Closed-walk bounds for the Kitaev model on a modulated honeycomb lattice, K = (1, 2, 3)

Spins 1/2, with their three Pauli matrices Γ, sit on an infinite honeycomb lattice with a periodic pattern of couplings. Its 2D cell has eight sites (A1 to A6, B1, B2), and B1(−1,1) is B1 shifted by (−1,1) cells. Each cell's twelve bonds form three symmetry classes:
class 1, K₁ = 1: A1–A3, A2–A4, A5–A6 (making dimers)
class 2, K₂ = 2: A1–A2, A3–A6, A4–A5 (making dimers)
class 3, K₃ = 3: A1–B2, A2–B1, A3–B1(−1,1), A4–B2(0,−1), A5–B1(−1,0), A6–B2(−1,0) (making three-arm stars)
A site uses a different Γ for each of its bonds in H = Σ K ΓᵢΓⱼ. Bound the ground-state energy per site, e, without assuming a flux sector.

Bounds are rounded outwards (lower ones down, upper ones up), and any percentage after “over” down. Gaps come from the printed bounds.

Kitaev's mapping turns H into free Majorana fermions with conserved bond signs uᵢⱼ = −uⱼᵢ = ±1. For the best signs, e = −⟨|ε|⟩/2, averaged over the eigenvalues ε of Mᵢⱼ = iKuᵢⱼ. Row sums show |ε| ≤ 9. The moments μₙ = ⟨εⁿ⟩ count closed walks, and odd loops cancel against their reverses. Let w₁, w₂, w₃, w₄, w₅ be the mean product of iu around these loops, from −1 (π flux) to 1:
w₁: A1–A2–B1–A5(1,0)–A6(1,0)–B2, three hexagons a cell
w₂: A1–A2–A4–A5–A6–A3, one hexagon a cell
w₃: A1–A2–B1–A5(1,0)–A6(1,0)–B2–A4(0,1)–A5(0,1)–B1(−1,1)–A3, six decagons a cell
w₄: A1–A2–A4–A5–A6–A3–B1(−1,1)–A5(0,1)–A4(0,1)–B2, three decagons a cell
w₅: A1–A3–A6–A5–A4–A2–B1–A5(1,0)–A6(1,0)–B2, three decagons a cell
With ΣK² = 14 at A1 and 27 at B1,
  μ₂ = 69/4
  μ₄ = 2097/4
  μ₆ = 35481/2 + 729w₁ + 12w₂
  μ₈ = 2508609/4 + 67068w₁ + 1104w₂
  μ₁₀ = 91283949/4 + 4285305w₁ + 78300w₂ + 43740w₃ + 9720w₄ + 2430w₅

Cauchy–Schwarz gives e ≥ −√μ₂/2 ≥ −2.0767. An even polynomial that touches t = |ε| from above at 2 and 6 uses more:
  10944 + 3760t² − 92t⁴ + t⁶ − 12288t = (t − 2)²(t − 6)²(76 + 16t + t²) ≥ 0.
Averaging gives 12288⟨|ε|⟩ ≤ 90627/2 + 729w₁ + 12w₂, which is at most 92109/2, at w₁ = 1 and w₂ = 1. So e ≥ −30703/16384 > −1.8740.

For a trial sector, take u = 1 along each bond as listed, but −1 on A5–A6, repeated in every cell. Then w₁ = 1, w₂ = 1, w₃ = 1, w₄ = 1 and w₅ = 1, and this sector has μ₄ = 2097/4 and μ₆ = 36963/2. Hölder's inequality gives e ≤ −√(μ₂³/μ₄)/2 ≤ −1.5645, and polynomials under |ε| of degree 8, 12, 16 and 60 give −1.7105, −1.7744, −1.7967 and −1.8222. An uncertified band sum is −1.8231.

Any even polynomial above |ε| on [0, 9] bounds e from below once every loop is given its worst flux. A linear program picks one of each degree, and Sturm's theorem checks it. The last two columns describe the uncertified optimum, and like the gap they use the loop relations.
degree | loop types | e ≥ | with loop relations | relative gap to −1.8222 | touches at t | w₁, w₂, w₃, w₄
2 | 0 | −2.0767 | −2.0767 | 14% | 4.2 | –
4 | 0 | −1.9903 | −1.9903 | 9.2% | 3.7, 9.0 | –
6 | 2 | −1.8701 | −1.8701 | 2.6% | 2.3, 6.0 | 1, 1
8 | 2 | −1.8598 | −1.8598 | 2.1% | 2.2, 5.9, 9.0 | 1, 1
10 | 5 | −1.8395 | −1.8395 | 0.95% | 1.8, 4.8, 6.5 | 1, 1, 1, 1
12 | 7 | −1.8377 | −1.8375 | 0.84% | 1.7, 4.7, 6.4, 9.0 | 1, 1, 1, 1
14 | 22 | −1.8329 | −1.8322 | 0.55% | 1.5, 3.8, 5.6, 6.6 | 1, 1, 1, 1
16 | 37 | −1.8324 | −1.8312 | 0.49% | 1.5, 3.6, 5.4, 6.6, 9.0 | 1, 1, 1, 1
18 | 111 | −1.8313 | −1.8275 | 0.29% | 1.3, 2.7, 4.8, 6.1, 6.7 | 1, 1, 1, 1
The 6401 loop relations at degree 18 are among the linear inequalities that follow when two loops' signs fix that of a third.

The best lower bound is the table's entry for degree 18 with loop relations, from a separate polynomial that isn't printed. So −1.8275 ≤ e ≤ −1.8222. At degree 18 with the loop relations, w₁ ≤ 0.78 would force e ≥ −1.8220, so over 89% of those hexagons have zero flux; and w₂ ≤ −0.03 would force e ≥ −1.8221, so over 48% of those hexagons have zero flux; and w₃ ≤ 0.62 would force e ≥ −1.8221, so over 81% of those decagons have zero flux. The 0.0053 between the bounds is too wide for this energy argument to fix the sign of w₂. Only w₁, w₂ and w₃ were tested in this way.